Temple and Schur bounds for Fe₄ as a square

All 4 sites are Fe³⁺ (s = 5/2). H = Σ J Sᵢ·Sⱼ over 4 bonds (model values, cm⁻¹):
J = 80 on 1–2, 2–3
J = 60 on 3–4
J = 40 on 1–4
Bound E(S), the lowest energy of total spin S, and find the ground state's spin.

Bounds are rounded outwards (lower ones down, upper ones up), and the squared elements w and the terms of Schur's sum are rounded up. Errors and differences come from the printed numbers.

With S(…) summing spins, H is H₀ = 80 S(1,3)·S₂ + 40 S(1,2,3)·S₄ plus V = −40 S₂·S₄ + 20 S₃·S₄. If S(1,3) and S(1,2,3) have spins a and b, H₀ has Kambe's levels ε = −40 a(a+1) + 20 b(b+1) + 20 S(S+1) − 525. Piece by piece,
  −40 S₂·S₄ ≥ −40×(5/2)×(5/2) = −250
  20 S₃·S₄ ≥ −20×(5/2)×(5/2 + 1) = −175
So V ≥ −250 − 175 = −425.

By Weyl, a sector's nth level is at least its nth ε − 425; ρ is this bound for n = 2. Its first Kambe state has ⟨H⟩ = η ≥ E, where each bond of V adds J × projection factors × the dot product of the groups it joins. V's squared elements w to other states follow from 6j symbols, and only nonzero ones are listed. Temple gives E ≥ η − Σw/(ρ − η) if η < ρ. The Schur complement gives E ≥ L if L < ρ and Σ w/(ε − 425 − L) ≤ η − L.

S = 0, 6 multiplets: (a, b) = (5, 5/2) at ε = −1550, (4, 5/2) at −1150, (3, 5/2) at −830, (2, 5/2) at −590, …
  η = −1550 − 40×(−5/7)×(−35/4) + 20×(6/7)×(−35/4) = −1950, and ρ = −1575.
  To (4, 5/2) at −1150: w = 20²×275/144 < 763.9
  Temple: E ≥ −1950 − 763.9/375 ≥ −1952.04.
  Schur: L = −1952.03 works, as 763.9/377.03 ≤ 2.027 ≤ 2.03.

S = 1, 15 multiplets: (a, b) = (5, 5/2) at ε = −1510, (5, 7/2) at −1370, (4, 3/2) at −1210, (4, 5/2) at −1110, …
  η = −1510 − 40×(−5/7)×(−31/4) + 20×(6/7)×(−31/4) = −13050/7, between −1864.286 and −1864.285, and ρ = −1795.
  To (5, 7/2) at −1370: w = (−2×40 − 20)²×75/98 < 7654
  To (4, 3/2) at −1210: w = 20²×77/54 < 570.4
  To (4, 5/2) at −1110: w = 20²×10571/7056 < 599.3
  To (4, 7/2) at −970: w = 20²×25/2646 < 3.78
  Temple: E ≥ −1864.286 − 8827.48/69.285 ≥ −1991.70, worse than Weyl's −1935.
  Schur: L = −1926.15 works, as 7654/131.15 + 570.4/291.15 + 599.3/391.15 + 3.78/531.15 ≤ 58.361 + 1.96 + 1.533 + 0.008 = 61.862 ≤ 61.864.

Diagonalization certifies −1951.17702 ≤ E(0) ≤ −1951.17701. Errors from that upper end, relative to η − E ≈ −1950 + 1951.17701 = 1.17701, with Schur and Ritz keeping the lowest Kambe states exactly:
  Weyl: ≥ −1975 (2024%)
  Temple: ≥ −1952.04 (73%)
  1 state: ≥ −1952.03 (72%), ≤ −1950 (100%)
  2 states: ≥ −1951.1797 (0.23%), ≤ −1951.1730 (0.34%)
  3 states: ≥ −1951.17703 (<0.01%), ≤ −1951.17700 (<0.01%)
Second-order perturbation theory, −1950 − 763.9/400 ≈ −1951.91, is too low by 62% of η − E.

For other spins Weyl gives E(2) ≥ −1855 from (5, 5/2), E(3) ≥ −1735 from (5, 5/2), E(4) ≥ −1575 from (5, 5/2), and no less for the rest. So S = 0 is lowest, by between −1926.15 + 1951.17701 = 25.02701 and −1864.285 + 1951.17702 = 86.89202 cm⁻¹.